Two qubits with YY coupling, and two modes with longitudinal and transverse coupling

With Pauli matrices X, Y, Z and untruncated oscillators a and b, in units of a's quantum,
H = 0.5Y₁Y₂ + a†a + 2b†b + 0.5(Z₁ + Z₂)(a + a†) + 0.3(X₁ − X₂)(b + b†).
Bound the ground energy E from below, by sums of squares and by constraints on the ground state's moments.

Bounds are rounded outwards (lower ones down, upper ones up). Gaps and percentages come from the printed numbers, unless stated otherwise.

H is real and commutes with X₁X₂(−1)^(a†a), Z₁Z₂(−1)^(b†b) and the relabelling (2 → 1, 1 → 2, b → −b). A Ritz state with up to 12 quanta gives E ≤ −1.17511, which is S ≈ 0.675 below the uncoupled level at −0.500. Dropping the squares A†A with A = 0.5(Z₁ + Z₂) + a and 2A†A with A = 0.15(X₁ − X₂) + b leaves −0.59 + 0.09X₁X₂ + 0.5(Y₁Y₂ − Z₁Z₂), so E ≥ −1.5000, a gap of 0.48 S.

Any other squares A†A may be dropped too, if what remains acts on the qubits alone. Letting A combine a, a†, b, b† and qubit operators of the same symmetry gives −1.2826, closing 67% of that gap. Further terms in A, the best pair first, with the runners-up in brackets:
X₁X₂a and X₁X₂a†: −1.2219, 86% closed (in their place, the pair with Y₁Y₂a would reach about −1.2226 and that with Y₁Y₂b −1.2762).
Y₁Y₂b and Y₁Y₂b†: −1.2147, 88% closed (in their place, the pair with X₁X₂b would reach about −1.2156 and that with Z₁Z₂b −1.2218).
(i(Y₁b − Y₂b)) and (i(Y₁b† − Y₂b†)): −1.1999, 92% closed (in their place, the pair with (X₁Z₂b − Z₁X₂b) would reach about −1.1999 and that with Y₁Y₂a −1.2147).

Pruned and rounded, such a certificate is H = R + Σ Qᵢⱼvᵢ†vⱼ, with Q positive semidefinite and given by its lower triangle:
v = (Z₁ + Z₂, i(X₁Y₂ + Y₁X₂), a, a†, X₁X₂a, X₁X₂a†),
Q = [0.135; −0.058, 0.135; 0.223, −0.027, 0.472; 0.027, −0.027, 0, 0.028; 0.027, −0.223, −0.028, 0, 0.472; 0.027, −0.027, 0, 0.028, 0, 0.028].
v = (X₁ − X₂, b),
Q = [0.045; 0.3, 2].
Expanding reproduces H's terms with oscillators, here up to adjoints and relabelling:
Z₁a: 0.223 + 0.027 + 0.223 + 0.027 = 0.5
X₁b: 0.3
a†a: 0.472 + 0.028 + 0.472 + 0.028 = 1
b†b: 2
iX₁Y₂a: 0.027 − 0.027 + 0.027 − 0.027 = 0
X₁X₂a†a: −2·0.028 + 2·0.028 = 0
What remains is R = −0.686 + 0.266X₁X₂ + 0.268Y₁Y₂ − 0.54Z₁Z₂, whose lowest eigenvalue gives E ≥ −1.228. This short version closes 84% of the first gap.

Allowing every A that is linear in the oscillators is the same as minimizing ⟨H⟩ over moments of degree 2 with all ⟨A†A⟩ ≥ 0, and gives −1.1997. An eigenstate also has ⟨[H, O]⟩ = 0, which that optimum violates. Of the most violated cases, these four gain most, with shares from unrounded bounds:
[H, Z₁a] = −0.5 − 0.5Z₁Z₂ − Z₁a + iX₁Y₂a − 0.6i(Y₁ab + Y₁b†a) has the mean 0.072. Imposed alone, it closes 19% of what is left.
[H, iX₁Y₂a] = 0.5(X₁X₂ − Y₁Y₂) + Z₁a − iX₁Y₂a + X₁X₂a² + X₁X₂a†a − Y₁Y₂a² − Y₁Y₂a†a + 0.6(X₁Z₂ab + X₁Z₂b†a) has the mean 0.072. Imposed alone, it closes under 1% of what is left.
[H, X₁b] = −0.3 + 0.3X₁X₂ − 2X₁b − iZ₁Y₂b + i(Y₁ab + Y₁a†b) has the mean 0.0019. Imposed alone, it closes under 1% of what is left.
[H, iY₁Z₂b] = −0.3(Y₁Y₂ + Z₁Z₂) − X₂b − 2iY₁Z₂b + X₁Z₂ab + X₁Z₂a†b − 0.6(Y₁Y₂b² + Y₁Y₂b†b + Z₁Z₂b² + Z₁Z₂b†b) has the mean −0.0020. Imposed alone, it closes under 1% of what is left.
A ground state has ⟨O†[H, O]⟩ ≥ 0 as well, since O cannot lower its energy. The cases that limit the fourth moments are
O = a²: ⟨Z₁a†²a + Z₂a†²a + 2a†²a²⟩ ≤ 0.
O = ab: ⟨0.3(X₁a†b†a − X₂a†b†a) + 0.5(Z₁a†b†b + Z₂a†b†b) + 3a†b†ab⟩ ≤ 0.
O = b²: ⟨0.6(X₁b†²b − X₂b†²b) + 4b†²b²⟩ ≤ 0.

In the table O runs over the products whose commutator fits the degree, and ⟨Oᵢ†[H, Oⱼ]⟩ is a positive matrix.
constraints | moments | lower bound | gap/S | time
degree 2: squares | 27 | −1.1997 | 0.036 | 20 ms
and [H, O] | 27 | −1.1892 | 0.021 | 20 ms
and O†[H, O] | 27 | −1.1892 | 0.021 | 50 ms
degree 4: squares alone | 107 | −1.1997 | 0.036 | 0.1 s
and O†[H, O] for O = a², ab, b² | 107 | −1.1771 | 0.0029 | 80 ms
and [H, O] | 107 | −1.17605 | 0.0014 | 90 ms
and O†[H, O] | 107 | −1.17585* | 0.0011 | 0.2 s
*Proved, but the solver was too inaccurate to tell whether these constraints give more.
Squares of degree 4 alone gain nothing, as their quartic terms cannot cancel. The solver's residuals are bounded with the ground state's ‖aᵏψ‖ ≤ 1 and ‖bᵏψ‖ ≤ 0.3ᵏ, which follow from taking those powers for O. Maximizing ⟨H⟩ under the last row's constraints gives E ≤ −1.152 with no trial state.

With ⟨H⟩ held below the Ritz bound, the sixth row encloses these moments of the equal mixture of ground states:
moment | first row's optimum (uncertified) | proved
⟨Y₁Y₂⟩ | −0.449 | [−0.434, −0.426]
⟨Z₁a⟩ | −0.855 | [−0.816, −0.810]
⟨X₁b⟩ | −0.042 | [−0.0477, −0.0467]
⟨a²⟩ | 0.855 | [0.810, 0.816]
⟨a†a⟩ | 0.772 | [0.704, 0.712]
⟨b†b⟩ | 0.006 | [0.0076, 0.0082]